Confining the equilibrium size of ³Σg⁺ in two electrons on three charges 3/4 (line)

Two electrons move in the continuum around fixed point charges: X(1), X(2) and X(3) lie on a line in that order, with spacing R. In atomic units Ĥ = h₁ + h₂ + 1/r₁₂ + C/R, with h = −∇²/2 − (3/4)/r_X(1) − (3/4)/r_X(2) − (3/4)/r_X(3). Here C/R is the centres' exact repulsion, so C is 2·(9/16)/1 + (9/16)/2 = 1.40625. The point group is D∞h, of whose rotations about the z axis only multiples of 45° are used to sort the states. E(R) is the lowest level in ³Σg⁺ (totally symmetric). Where is its minimum, with the shape held fixed?

Bounds are rounded outwards (lower ones down, upper ones up), C is rounded down in the bound for small R, and each chord's constant term comes from its rounded slope. Gaps and percentages come from the printed numbers, and the gaps are rounded up.

At each size, h is replaced by certified lower bounds on its levels, and 1/r₁₂ by the smaller (Q r₁₂ Q)⁻¹ on a set Q of orbital pairs. That is Bazley's lower bound on E, and it also gives a ρ below the next level. A normalized ψ of K correlated Gaussians gives the upper bound λ, with residual r = (Ĥ − λ)ψ. For a shift c that makes Ĥ + c positive, (Ĥ − E)(Ĥ − ρ)/(Ĥ + c) ≥ 0. This weighted form of Temple's inequality puts E within the gap μ(ρ + c)/(ρ − λ) of λ, for a certified μ ≥ ⟨r|(Ĥ + c)⁻¹|r⟩, rounded up far enough to cover the rounding of λ. An uncertified scan with a small basis locates the well and guides the choice of sizes. At R = 5.45, where ρ = −0.463 and c = 1.912:

K | λ | weighted gap
8 | −0.5963 | 0.00458·1.449/0.1333 ≤ 0.0498
16 | −0.5982 | 0.00120·1.449/0.1352 ≤ 0.0129
32 | −0.59880 | 0.000205·1.449/0.13580 ≤ 0.00219
64 | −0.598883 | 1.75×10⁻⁵·1.449/0.135883 ≤ 0.000187
128 | −0.5988898 | 1.45×10⁻⁶·1.449/0.1358898 ≤ 0.0000155
256 | −0.59889030 | 2.34×10⁻⁷·1.449/0.13589030 ≤ 0.00000250

The well's lowest upper bound is U = −0.59889030, at R = 5.45. Other sizes, each with its own c, can do with fewer Gaussians where they lie well above that:

R | Bazley | ρ | K | λ | weighted gap | best lower bound L | seconds
1 | −0.2472 | −0.170 | 8 | −0.2442 | 0.00341·3.124/0.0742 ≤ 0.1436 | −0.2472 | 17
2.5 | −0.5236 | −0.455 | 16 | −0.5191 | 0.00513·1.673/0.0641 ≤ 0.1339 | −0.5236 | 17
3.7 | −0.5830 | −0.448 | 64 | −0.580312 | 4.01×10⁻⁵·1.502/0.132312 ≤ 0.000456 | −0.580768 | 21
4.55 | −0.5972 | −0.478 | 64 | −0.595430 | 2.77×10⁻⁵·1.423/0.117430 ≤ 0.000336 | −0.595766 | 15
5 | −0.6016 | −0.470 | 128 | −0.5981753 | 1.67×10⁻⁶·1.439/0.1281753 ≤ 0.0000188 | −0.5981941 | 24
5.22 | −0.6019 | −0.468 | 128 | −0.5987202 | 1.60×10⁻⁶·1.433/0.1307202 ≤ 0.0000176 | −0.5987378 | 24
5.33 | −0.6019 | −0.466 | 256 | −0.59884679 | 1.88×10⁻⁷·1.441/0.13284679 ≤ 0.00000204 | −0.59884883 | 59
5.385 | −0.6019 | −0.464 | 256 | −0.59887814 | 2.23×10⁻⁷·1.445/0.13487814 ≤ 0.00000239 | −0.59888053 | 52
5.41 | −0.6019 | −0.464 | 256 | −0.59888588 | 2.98×10⁻⁷·1.447/0.13488588 ≤ 0.00000320 | −0.59888908 | 52
5.45 | −0.6019 | −0.463 | 256 | −0.59889030 | 2.34×10⁻⁷·1.449/0.13589030 ≤ 0.00000250 | −0.59889280 | 68
5.49 | −0.6019 | −0.463 | 256 | −0.59888520 | 2.04×10⁻⁷·1.451/0.13588520 ≤ 0.00000218 | −0.59888738 | 58
5.52 | −0.6017 | −0.431 | 256 | −0.59887540 | 2.43×10⁻⁷·1.465/0.16787540 ≤ 0.00000213 | −0.59887753 | 54
5.59 | −0.6015 | −0.431 | 256 | −0.59883377 | 1.62×10⁻⁷·1.468/0.16783377 ≤ 0.00000142 | −0.59883519 | 60
5.73 | −0.6020 | −0.429 | 128 | −0.5986783 | 1.24×10⁻⁶·1.476/0.1696783 ≤ 0.0000108 | −0.5986891 | 28
6 | −0.6007 | −0.426 | 128 | −0.5981586 | 1.20×10⁻⁶·1.49/0.1721586 ≤ 0.0000104 | −0.5981690 | 22
6.55 | −0.5973 | −0.428 | 64 | −0.596509 | 1.30×10⁻⁵·1.488/0.168509 ≤ 0.000115 | −0.596624 | 18
7.5 | −0.5938 | −0.420 | 64 | −0.5929847 | 8.51×10⁻⁶·1.523/0.1729847 ≤ 0.0000750 | −0.5930597 | 18
9.3 | −0.5879 | −0.413 | 16 | −0.58669 | 0.000597·1.566/0.17369 ≤ 0.00539 | −0.5879 | 16
12 | −0.5819 | −0.406 | 16 | −0.58090 | 0.000424·1.607/0.17490 ≤ 0.00390 | −0.5819 | 17
16 | −0.5767 | −0.413 | 8 | −0.5744 | 0.00367·1.63/0.1614 ≤ 0.0371 | −0.5767 | 19
22 | −0.5817 | −0.387 | 32 | −0.572468 | 1.58×10⁻⁵·1.68/0.185468 ≤ 0.000144 | −0.572612 | 12
30 | −0.5701 | −0.384 | 8 | −0.5679 | 0.00366·1.7/0.1839 ≤ 0.0339 | −0.5701 | 20
41 | −0.5681 | −0.372 | 8 | −0.5660 | 0.00365·1.724/0.1940 ≤ 0.0325 | −0.5681 | 23
57 | −0.5666 | −0.362 | 8 | −0.5645 | 0.00365·1.744/0.2025 ≤ 0.0315 | −0.5666 | 26

Scaling lengths by R turns R²Ĥ into a kinetic energy plus R times a fixed potential, so R²E is concave and lies above its chords. Between sizes a and b, R²(E − U) is therefore at least its own chord less |U|(R − a)(b − R). Give each size with L > U the reach w = R√((L − U)/|U|), rounded down. By Cauchy–Schwarz, E stays above U between two sizes whose reaches add up to more than the step between them:

R | L − U | w | w + next w, against the step
1 | 0.35169030 | 0.766 | 1.652 > 1.5
2.5 | 0.07529030 | 0.886 | 1.529 > 1.2
3.7 | 0.01812230 | 0.643 | 0.971 > 0.85
4.55 | 0.00312430 | 0.328 | 0.498 > 0.45
5 | 0.00069620 | 0.17 | 0.2532 > 0.22
5.22 | 0.00015250 | 0.0832 | 0.1275 > 0.11
5.33 | 0.00004147 | 0.0443 | 0.066 > 0.055
5.385 | 0.00000977 | 0.0217 | 0.02942 > 0.025
5.41 | 0.00000122 | 0.00772 | —
5.45 | −0.00000250 | no reach | —
5.49 | 0.00000292 | 0.0121 | 0.0375 > 0.03
5.52 | 0.00001277 | 0.0254 | 0.079 > 0.07
5.59 | 0.00005511 | 0.0536 | 0.1586 > 0.14
5.73 | 0.00020120 | 0.105 | 0.313 > 0.27
6 | 0.00072130 | 0.208 | 0.61 > 0.55
6.55 | 0.00226630 | 0.402 | 1.142 > 0.95
7.5 | 0.00583060 | 0.74 | 1.99 > 1.8
9.3 | 0.01099030 | 1.25 | 3.27 > 2.7
12 | 0.01699030 | 2.02 | 5.09 > 4
16 | 0.02219030 | 3.07 | 7.67 > 6
22 | 0.02627830 | 4.6 | 11.17 > 8
30 | 0.02879030 | 6.57 | 15.86 > 11
41 | 0.03079030 | 9.29 | 22.49 > 16
57 | 0.03229030 | 13.2 | —

For small R, uniting the centres and dropping the electrons' repulsion (1s 2s, charge 9/4) gives E ≥ −3.1640625 + 1.4062/R, which is at least −0.36 up to R = 0.5. Its reach there is 0.315, and 1.081 > 0.5 joins it to R = 1. Over R ≤ 57, then, E is lowest between R = 5.41 and 5.49 (±0.73%), which proves a local minimum. The chords there, rounded down to R²E ≥ 17.67288934 − 6.50669775R and 17.89691432 − 6.54780325R, keep E above −0.5988992 and −0.5988984, so that minimum is in [−0.5988992, −0.59889030]. Reaching R = 57 from there costs at least 0.03229030. The minimum is between 0.03639030 and 0.0363992 below separated centres with one 1s electron on a charge 3/4 and one 1s electron on another charge 3/4 (−9/32 − 9/32 = −0.5625), a depth known to ±0.012%. Other ways of breaking up, or of changing shape, may lie lower. Bazley's bounds alone first exceed U at R = 4.55 and 6.55, going outwards.